Ring puckering of 2,2-difluorooxetane

Let x measure the puckering of the four-membered ring in 2,2-difluorooxetane (SMILES FC1(F)CCO1), as mass-weighted distance from planarity along a relaxed path, in units of 1.4 √u Å. In cm⁻¹, on the whole line,

H = −8.6 d²/dx² + V, V = 158.8x² + 83.7x⁴.

V was fitted to MP2/def2-TZVP energies for |x| ≤ 1.3 (rms error 1 cm⁻¹); the rounded numbers define H. Bound the lowest even and odd levels, E₀ and E₁, and their difference δ. All claims are about this model, not about experiment.

Bounds, including derived ones and any figure marked "at most", are rounded outwards (lower ones down, upper ones up). Widths, ratios and the percentage come from the printed numbers.

V has a single minimum, at x = 0, with harmonic quantum 73.91. A tangent to V as a function of x² is an oscillator that lies under it:

V ≈ −0.837 + 175.54x² + 83.7(x² − 0.1)².

Dropping the last term gives E₀ ≥ 38.01, from −0.837 + √(8.6·175.54). That falls short of the best upper bound below by 4.6% of the zero-point energy, 39.84. The tangent at x² = 0.3 gives E₁ ≥ 119.66, from −7.533 + 3√(8.6·209.02).

Bazley and Fox keep part of what was dropped: R² ≥ RPR for any projector P. For that take

V = −482.112 + 560.56x² + 83.7(x² − 2.4)².

Its oscillator has states |n⟩ at −482.112 + 69.4321(2n + 1), and R = x² − 2.4 has ⟨n|R|n⟩ = 0.06193(2n + 1) − 2.4 and ⟨n + 2|R|n⟩ = 0.06193√((n + 1)(n + 2)). The rest of V is 83.7R². With P on the first N states of a given parity, only finitely many levels move. For N = 1, R|0⟩ = −2.338|0⟩ + 0.08758|2⟩, so the even block is

[44.87, −17.14; −17.14, −134.31],

with lowest eigenvalue at least −136.0; the first unmoved even level is 142.8. The smaller of the two bounds E₀, and is still below the tangent bound. Upper ends in the table are Ritz values in the same N + 1 states.

N | E₀ | E₁ | δ | width/final δ | time
1 | [−136, 41] | [0, 126] | [−41, 262] | 3.6 | 7 ms
2 | [39.784, 39.846] | [124.291, 124.329] | [84.44, 84.55] | 0.0013 | 8 ms
3 | [39.8385, 39.8419] | [124.300, 124.320] | [84.458, 84.482] | 0.00028 | 8 ms
4 | [39.84171, 39.84189] | [124.31859, 124.31920] | [84.47670, 84.47749] | 9.4×10⁻⁶ | 9 ms
5 | [39.84188293, 39.84188315] | [124.3191720, 124.3191749] | [84.477288, 84.477292] | 4.7×10⁻⁸ | 9 ms

The two brackets separate at N = 2. At N = 2 the lower bound on E₀ is off by at most 0.058 and the upper one by at most 0.0042. The last row also gives E₂ in [217.3072, 217.3083] and E₃ in [317.1319, 317.1331]. So the fundamental of 2,2-difluorooxetane is 1.143 times the harmonic one, and the next spacing, in [92.9880, 92.9892], is provably larger than δ.

With the same V and other masses, and R chosen afresh for each:

change | kinetic coefficient | N | E₀ | δ | lower end/84.477288
D for H throughout | 6.5 | 5 | [34.3479, 34.3480] | [72.443, 72.444] | 0.858
T for H throughout | 5.37 | 5 | [31.0563, 31.0564] | [65.276, 65.277] | 0.773

Gaps and ratios use the printed bounds unless stated. Intermediate decimals and uncertified values are each rounded from full precision. The final bounds are the row N = 5, and the worked block is the row N = 1.